Lehmann's bounds on three ³Σu⁺ levels of two electrons on five charges 3/2 (line, R = 1.5 bohr)

Two electrons move in the continuum around fixed point charges: X(1), X(2), X(3), X(4) and X(5) lie on a line in that order, with spacing R, where R = 1.5. In atomic units Ĥ = h₁ + h₂ + 1/r₁₂, with h = −∇²/2 − (3/2)/r_X(1) − (3/2)/r_X(2) − (3/2)/r_X(3) − (3/2)/r_X(4) − (3/2)/r_X(5). Energies omit the Coulomb energy among the centres, 4·(9/4)/1.5 + 3·(9/4)/3 + 2·(9/4)/4.5 + (9/4)/6 = 9.625. The point group is D∞h, of whose rotations about the z axis only multiples of 45° are used to sort the states. In the sector ³Σu⁺ (transforming like z), the levels are E₀ ≤ E₁ ≤ …, with each multiplet counted once. Enclose the lowest few together.

Energy bounds are rounded outwards (lower ones and ρ down, upper ones up), and certified gaps are rounded up. Heights above E₀ and their percentages come from the printed bounds.

The states of h below −1.38 are counted by the eigenvalues above 1 of its Birman–Schwinger kernel. Expanding that in 1425 Sturmians, with a bound on the rest, shows that eigenvalue number 24 is at most 0.996, so there are only 23: 5×σg + 4×σu + 3×πu + 2×πg + δg + δu. Gaussian orbitals |i⟩ approximate those, and 2×σg + σu + πg more allow for correlation. Bounds on their residuals prove h ≥ Σ eᵢ|i⟩⟨i| − 1.38(1 − P), where P projects on all 28. These are the main ones used below, with their radius about the centre of charge, their mean inverse distance from each kind of centre (which shows where they sit) and their e:

orbital | √⟨r²⟩ | ⟨1/r_X(1)⟩ | ⟨1/r_X(2)⟩ | ⟨1/r_X(3)⟩ | e
1σg | 1.31 | 0.38 | 0.83 | 1.28 | −4.288
1σu | 1.96 | 0.52 | 0.97 | 0.61 | −3.885
2σg | 2.27 | 0.65 | 0.68 | 0.86 | −3.436
2σu | 2.82 | 0.82 | 0.57 | 0.47 | −2.896
3σg | 2.7 | 0.70 | 0.71 | 0.69 | −2.559
4σg | 2.5 | 0.30 | 0.45 | 0.57 | −2.102
3σu | 3.1 | 0.34 | 0.43 | 0.37 | −1.785

Without repulsion a configuration has its bare energy, the sum of its e. A state with an electron outside P is only known to lie above −4.288 − 1.38 = −5.668, a ceiling on every bound from these orbitals. Bazley's projection restores part of the repulsion: by Cauchy–Schwarz, 1/r₁₂ is at least the operator that is (Q r₁₂ Q)⁻¹ on a set Q of configurations and 0 elsewhere, so that replacement lowers every level.

Alone in Q, a configuration is lifted by 1/⟨r₁₂⟩, which is less than its true ⟨1/r₁₂⟩, while the others stay at their bare energies. The lowest few are:

sector | configuration | bare | ⟨r₁₂⟩ | bare + 1/⟨r₁₂⟩ | ⟨1/r₁₂⟩
³Σu⁺ | 1σg 1σu | −4.288 − 3.885 = −8.173 | 2.656 | −7.80 | 0.438
³Σu⁺ | 1σu 2σg | −3.885 − 3.436 = −7.321 | 3.327 | −7.02 | 0.395
³Σu⁺ | 1σg 2σu | −4.288 − 2.896 = −7.184 | 2.882 | −6.84 | 0.420
³Σu⁺ | 1σu 3σg | −3.885 − 2.559 = −6.444 | 2.948 | −6.10 | 0.448
³Σu⁺ | 2σg 2σu | −3.436 − 2.896 = −6.332 | 3.826 | −6.07 | 0.374
³Σu⁺ | 1σg 3σu | −4.288 − 1.785 = −6.073 | 3.197 | −5.76 | 0.366
³Σu⁺ | 1σu 4σg | −3.885 − 2.102 = −5.987 | 2.985 | −5.65 | 0.389

That projection supplies a ρ ≤ Eₙ. Take the lowest n Ritz functions ψ of K correlated Gaussians, with upper bounds λ and residuals r = (Ĥ − λ)ψ. If their matrix of (Ĥ − x)(Ĥ − ρ) has k negative eigenvalues, then at least k levels lie between x and ρ, so Eₙ₋ₖ > x. That is Lehmann's bound. Even with half its kinetic energy, h is certified to stay above −6.3. So with T the electrons' kinetic energy and any s > 0, Ĥ + c ≥ (T + s)/2 for c = 12.6 + s/2. Dividing the product by Ĥ + c gives a weighted bound, in which (ρ + c)μ takes the place of ‖r‖² when x is near λ, for a certified μ ≥ 2⟨r|(T + s)⁻¹|r⟩. For comparison, "one by one" estimates the gap from applying that to single functions from the top down, each taking as its ρ the better of the result for the level above and Bazley's bound on it.

³Σu⁺ has 7·5 (σg⊗σu) + 3·3 (πu⊗πg) + 1·1 (δg⊗δu) = 45 configurations. With Q made from the lowest orbitals:

orbitals | size of Q | E₀ ≥ | E₁ ≥ | E₂ ≥ | E₃ ≥
2 | 1 | −7.797 | −7.321 | −7.184 | −6.444
3 | 2 | −7.780 | −7.184 | −6.985 | −6.444
4 | 4 | −7.772 | −6.964 | −6.817 | −6.444
7 | 6 | −7.771 | −6.956 | −6.806 | −6.088
12 | 10 | −7.770 | −6.955 | −6.806 | −6.088
23 | 27 | −7.768 | −6.950 | −6.795 | −6.076
25 | 37 | −7.767 | −6.947 | −6.791 | −6.064
28 | 45 | −7.767 | −6.947 | −6.791 | −6.063

Take n = 3, ρ = −6.063, s = 2 and c = 13.6. In brackets is each Ritz value's gap to its weighted lower bound, with both rounded outwards:

K | λ₀ | λ₁ | λ₂ | seconds
6 | −7.627 (2.442) | −6.659 (2.489) | −6.520 (1.981) | 0.5
12 | −7.709 (0.593) | −6.857 (1.206) | −6.680 (1.273) | 1.1
24 | −7.743 (0.121) | −6.911 (0.372) | −6.749 (0.497) | 2.4
48 | −7.752 (0.029) | −6.927 (0.088) | −6.771 (0.107) | 6.1
96 | −7.7551 (0.0039) | −6.931 (0.014) | −6.775 (0.019) | 19
192 | −7.75545 (0.00045) | −6.9316 (0.0013) | −6.7763 (0.0019) | 67

At K = 192, the certified gaps compare with the estimates from the matrix's diagonal alone:

level | ‖r‖²/(ρ − λ) | unweighted gap | μ(ρ + c)/(ρ − λ) | weighted gap | one by one
E₀ | 0.203/1.69245 ≈ 0.12 | 0.13 | 9.77×10⁻⁵·7.537/1.69245 ≈ 0.00044 | 0.00045 | 0.00080
E₁ | 0.249/0.8686 ≈ 0.29 | 0.30 | 0.000141·7.537/0.8686 ≈ 0.0012 | 0.0013 | 0.0063
E₂ | 0.293/0.7133 ≈ 0.41 | 0.41 | 0.000172·7.537/0.7133 ≈ 0.0018 | 0.0019 | 0.0018

level | leading configurations (uncertified) | best enclosure | height above E₀
E₀ | 1σg 1σu 97% | [−7.75590, −7.75545] | —
E₁ | 1σu 2σg 93% | [−6.9329, −6.9316] | [0.82255, 0.82430] (±0.11%)
E₂ | 1σg 2σu 95% | [−6.7782, −6.7763] | [0.97725, 0.97960] (±0.12%)